Quantum Max Cut on a graph with 7 vertices and 10 edges

On 7 qubits, hᵢⱼ = (1 − SWAPᵢⱼ)/2 projects on a singlet. Bound the top eigenvalue λ of Σ hᵢⱼ over the 10 edges 1–2, 1–5, 2–3, 2–5, 3–4, 3–5, 4–5, 5–6, 5–7, 6–7.

Bounds are rounded outwards (lower ones down, upper ones up). Percentages come from the printed bounds, and the share of λ that the matching achieves is rounded down.

Any state's score bounds λ from below. A maximum cut, {1,3,4,6,7} | {2,5}, misses 2–5, 3–4, 6–7, and scores 7/2 as a product state. Singlets on the matching 1–5, 3–4, 6–7 leave 1/4 on the other edges, and score 3 + 7/4 = 4.75.

From above, a star of d edges has Σh ≤ (d+1)/2, so the positive parts of 2⟨h⟩ − 1 form a fractional matching. Its dual, yᵢ + yⱼ ≥ 1 with y = 1/2 on every vertex, gives λ ≤ (10 + 3.5)/2 = 6.75.

Squares of Hermitian operators are nonnegative, and expand by h² = h and {hᵢⱼ, hᵢₖ} = (hᵢⱼ + hᵢₖ − hⱼₖ)/2. Images are under the 4 symmetries generated by (6 7) and (1 4)(2 3).
  (9 − 4h₁₂ − 7h₂₃ − 3h₂₅)² = 81 − 36h₁₂ − 52.5h₂₃ − 28.5h₂₅ − 14h₁₃ − 6h₁₅ − 10.5h₃₅, weight 1, 2 images
  (3 − 2(h₁₅ + h₄₅))² = 9 − 6(h₁₅ + h₄₅) − 2h₁₄, weight 5
  (3 − 2(h₁₂ + h₁₅ + h₂₅))² = 9 − 6(h₁₂ + h₁₅ + h₂₅), weight 12, 2 images
  (3 − 2(h₅₆ + h₅₇ + h₆₇))² = 9 − 6(h₅₆ + h₅₇ + h₆₇), weight 18
The weighted sum is ≥ 0, with constant 2×81 + 5×9 + 2×12×9 + 18×9 = 585. Dropping non-edges, each coefficient of −h should reach 108:
  1–2, 3–4: 36 + 12×6 = 108
  1–5, 4–5: 6 + 5×6 + 12×6 = 108
  2–3: 2×52.5 = 105, short by 3
  2–5, 3–5: 28.5 + 10.5 + 12×6 = 111
  5–6, 5–7: 18×6 = 108
  6–7: 18×6 = 108
Since h ≤ 1, λ ≤ (585 + 3)/108 < 5.4445.

Diagonalization certifies 5.20710 ≤ λ ≤ 5.20711. Measured from the lower end, the stars are 30% off and these squares 4.6%. At level k of a hierarchy, a semidefinite program finds the best sum of squares of degree-k polynomials in Paulis or swaps:
  Pauli level 1 (10 moments): λ ≤ 6.5234, 25% off
  swap level 1 (47 moments): λ ≤ 5.2341, 0.52% off
  Pauli level 2 (47 moments): λ ≤ 5.2105, 0.065% off
  swap level 2 (81 moments, 0.4 s): λ ≤ 5.20711, <0.001% off

Uncertified ⟨h⟩ at swap level 1 (in brackets, the top eigenstate), for one edge of each symmetry class: 0.48 (0.43) on 1–2, 0.66 (0.68) on 1–5, 0.83 (0.85) on 2–3, 0.31 (0.32) on 2–5, 0.26 (0.25) on 5–6, 0.98 (1.00) on 6–7. The relaxation puts 4.072 on the 10 pairs within {1…5}, where a total spin ≥ 1/2 allows (5 − 1)(5 + 3)/8 = 4. That constraint alone gives 5.20711, closing over 99% of the gap. Summed before rounding, the relaxation puts 3.734 on 1–2, 1–5, 2–3, 2–5, 3–4, 3–5, 4–5, whose top eigenvalue is ≈ 3.707. That constraint alone gives 5.20711, closing over 99% of the gap.

Total spin 7/2 scores 0. For each lower total spin S, the top eigenvalue, and its bound from swap level 1 with ⟨hS²⟩ = S(S+1)⟨h⟩ imposed:
  S = 5/2, irrep [6,1], dimension 7 − 1 = 6: 3.5; bound 3.501
  S = 3/2, irrep [5,2], dimension 21 − 7 = 14: x/2 ≈ 4.707, where x² − 16x + 62 = 0; bound 4.708
  S = 1/2, irrep [4,3], dimension 35 − 21 = 14: x/2 ≈ 5.207, where x² − 18x + 79 = 0; bound 5.212
Only S = 1/2 has a bound reaching λ.

By the printed squares alone, the matching achieves 4.75/5.4445 ≥ 87.2% of λ.